A one-dimensional mixture of three Bose gases and two Fermi gases with contact repulsion

Spinless particles fill an infinite line, with ħ = 1, total density 1 and pair potentials λc δ(x − x′). We bound the ground-state energy per particle, E, at λ = 0.02, 0.1, 0.5 and 5.

Species | Density | Mass | c with A | c with B | c with C | c with D | c with E
A (boson) | 0.2 | 1 | 8 | 2 | 0 | 6 | 0
B (boson) | 0.1 | 1.25 | 2 | 4 | 4 | 4 | 2
C (boson) | 0.2 | 1 | 0 | 4 | 8 | 3 | 2
D (fermion) | 0.3 | 2 | 6 | 4 | 3 | – | 1
E (fermion) | 0.2 | 0.5 | 0 | 2 | 2 | 1 | –

Bounds on E and e(γ) are rounded outwards (lower ones down, upper ones up). Gaps come from the printed numbers.

A Lieb–Liniger gas of density n, inverse mass μ and coupling g has the energy density μn³e(γ)/2, with γ = g/(μn). Here e rises from γ at weak coupling to π²/3, and is enclosed from its integral equation, at the unrounded γ. The lowest state of any symmetry is bosonic, so this is a lower bound for any set of species that share μ and g. Split H into such pieces, where the μ's of those that hold a species add to at most its 1/mass, and the g's of those that hold a pair to at most its λc. The pieces' energies add to a lower bound. Like fermions never meet, so their coupling counts as ∞.

λ | Piece | n | μ | g | γ | e(γ) ≥ | Energy
0.02 | BCDE | 0.8 | 0.019 | 0.02 | 1.32 | 0.7847 | 0.00382
0.02 | ABD | 0.6 | 0.029 | 0.04 | 2.30 | 1.149 | 0.00360
0.02 | BCD | 0.6 | 0.014 | 0.02 | 2.38 | 1.175 | 0.00178
0.02 | AD | 0.5 | 0.043 | 0.08 | 3.72 | 1.525 | 0.00410
0.02 | CD | 0.5 | 0.011 | 0.02 | 3.64 | 1.506 | 0.00104
0.02 | CE | 0.4 | 0.022 | 0.02 | 2.27 | 1.141 | 0.00080
0.02 | A | 0.2 | 0.928 | 0.04 | 0.216 | 0.1760 | 0.00065
0.02 | C | 0.2 | 0.934 | 0.08 | 0.428 | 0.3210 | 0.00120
0.02 | D | 0.3 | 0.384 | ∞ | ∞ | 3.289 | 0.01705
0.02 | E | 0.2 | 1.959 | ∞ | ∞ | 3.289 | 0.02577
So E ≥ 0.0598. Unused coupling: BC 0.04, BE 0.02.
0.1 | BCDE | 0.8 | 0.081 | 0.1 | 1.54 | 0.8797 | 0.0182
0.1 | ABD | 0.6 | 0.13 | 0.2 | 2.56 | 1.230 | 0.0173
0.1 | BCD | 0.6 | 0.063 | 0.1 | 2.65 | 1.254 | 0.0085
0.1 | AD | 0.5 | 0.186 | 0.4 | 4.30 | 1.644 | 0.0191
0.1 | CD | 0.5 | 0.04 | 0.1 | 5.00 | 1.768 | 0.0044
0.1 | CE | 0.4 | 0.1 | 0.1 | 2.50 | 1.211 | 0.0039
0.1 | A | 0.2 | 0.684 | 0.2 | 1.46 | 0.8466 | 0.0023
0.1 | C | 0.2 | 0.716 | 0.4 | 2.79 | 1.296 | 0.0037
0.1 | E | 0.2 | 1.819 | ∞ | ∞ | 3.289 | 0.0239
So E ≥ 0.101. Unused coupling: BC 0.2, BE 0.1.
0.5 | BCDE | 0.8 | 0.17 | 0.5 | 3.68 | 1.515 | 0.0659
0.5 | ABD | 0.6 | 0.18 | 1 | 9.26 | 2.255 | 0.0438
0.5 | BCE | 0.5 | 0.45 | 0.5 | 2.22 | 1.124 | 0.0316
0.5 | AD | 0.5 | 0.094 | 1.5 | 31.9 | 2.914 | 0.0171
0.5 | CD | 0.5 | 0.056 | 1 | 35.7 | 2.951 | 0.0103
0.5 | A | 0.2 | 0.726 | 1.5 | 10.3 | 2.333 | 0.0068
0.5 | C | 0.2 | 0.324 | 2 | 30.9 | 2.903 | 0.0038
0.5 | E | 0.2 | 1.38 | ∞ | ∞ | 3.289 | 0.0182
So E ≥ 0.197. Unused coupling: AD 0.5, BC 1, BD 0.5.
5 | BCDE | 0.8 | 0.5 | 5 | 12.5 | 2.461 | 0.3150
5 | BCE | 0.5 | 0.3 | 3.5 | 23.3 | 2.794 | 0.0524
5 | CE | 0.4 | 0.2 | 1.46 | 18.3 | 2.678 | 0.0171
5 | A | 0.2 | 1 | 40 | 200 | 3.225 | 0.0129
5 | E | 0.2 | 1 | ∞ | ∞ | 3.289 | 0.0132
So E ≥ 0.410. Unused coupling: AB 10, AD 30, BB 11.5, BC 11.5, BD 15, BE 1.5, CC 30.04, CD 10, CE 0.04.

From above, a group of species shares one Lieb–Liniger wavefunction, with μ averaged over its particles and g over its pairs. Groups that overlap are independent, and add the mean field λc n n′ for each two of their species. Separate domains divide the line; n is then the density inside one, and its energy is weighted by its share.

λ | Group | Domain (share) | n | μ | g | γ | e(γ) ≤ | Energy
0.02 | A | 1 (1) | 0.2 | 1 | 0.16 | 0.800 | 0.5372 | 0.00215
0.02 | BC | 1 (1) | 0.3 | 14/15 | 26/225 | 0.413 | 0.3112 | 0.00392
0.02 | D | 1 (1) | 0.3 | 0.5 | ∞ | ∞ | 3.290 | 0.02221
0.02 | E | 1 (1) | 0.2 | 2 | ∞ | ∞ | 3.290 | 0.02632
Mean field adds 0.01760, so E ≤ 0.0722.
0.1 | A | 1 (1) | 0.2 | 1 | 0.8 | 4.00 | 1.585 | 0.0063
0.1 | BC | 1 (1) | 0.3 | 14/15 | 26/45 | 2.06 | 1.073 | 0.0135
0.1 | D | 1 (1) | 0.3 | 0.5 | ∞ | ∞ | 3.290 | 0.0222
0.1 | E | 1 (1) | 0.2 | 2 | ∞ | ∞ | 3.290 | 0.0263
Mean field adds 0.0880, so E ≤ 0.157.
0.5 | A | 1 (0.34) | 10/17 | 1 | 4 | 6.80 | 2.020 | 0.0699
0.5 | C | 1 (0.34) | 10/17 | 1 | 4 | 6.80 | 2.020 | 0.0699
0.5 | B | 2 (0.1) | 1 | 0.8 | 2 | 2.50 | 1.212 | 0.0485
0.5 | D | 3 (0.56) | 15/28 | 0.5 | ∞ | ∞ | 3.290 | 0.0708
0.5 | E | 3 (0.56) | 5/14 | 2 | ∞ | ∞ | 3.290 | 0.0839
Mean field adds 0.0536, so E ≤ 0.397.
5 | A | 1 (0.59) | 20/59 | 1 | 40 | 118 | 3.182 | 0.0366
5 | CE | 1 (0.59) | 40/59 | 1.5 | ∞ | ∞ | 3.290 | 0.4537
5 | B | 2 (0.11) | 10/11 | 0.8 | 20 | 27.5 | 2.862 | 0.0946
5 | D | 3 (0.3) | 1 | 0.5 | ∞ | ∞ | 3.290 | 0.2468
So E ≤ 0.832.

Method | λ = 0.02 | λ = 0.1 | λ = 0.5 | λ = 5
E ≥, pieces of one species (0.05 s per λ) | 0.0530 | 0.061 | 0.071 | 0.075
E ≥, pieces of up to two species (0.1 s) | 0.0580 | 0.091 | 0.157 | 0.233
E ≥, pieces of up to three species (0.2 s) | 0.0594 | 0.099 | 0.186 | 0.343
E ≥, pieces of up to four species (0.2 s) | 0.0598 | 0.101 | 0.197 | 0.410
E ≥, pieces of up to five species (0.2 s) | 0.0598 | 0.101 | 0.197 | 0.410
E ≤, all independent | 0.0723 | 0.158 | 0.552 | 4.876
E ≤, one group | 1.6943 | 1.695 | 1.695 | 1.695
E ≤, all apart | 0.3759 | 0.612 | 1.036 | 1.479
E ≤, best grouping | 0.0722 | 0.157 | 0.397 | 0.832
best gap/upper bound | 17% | 36% | 50% | 51%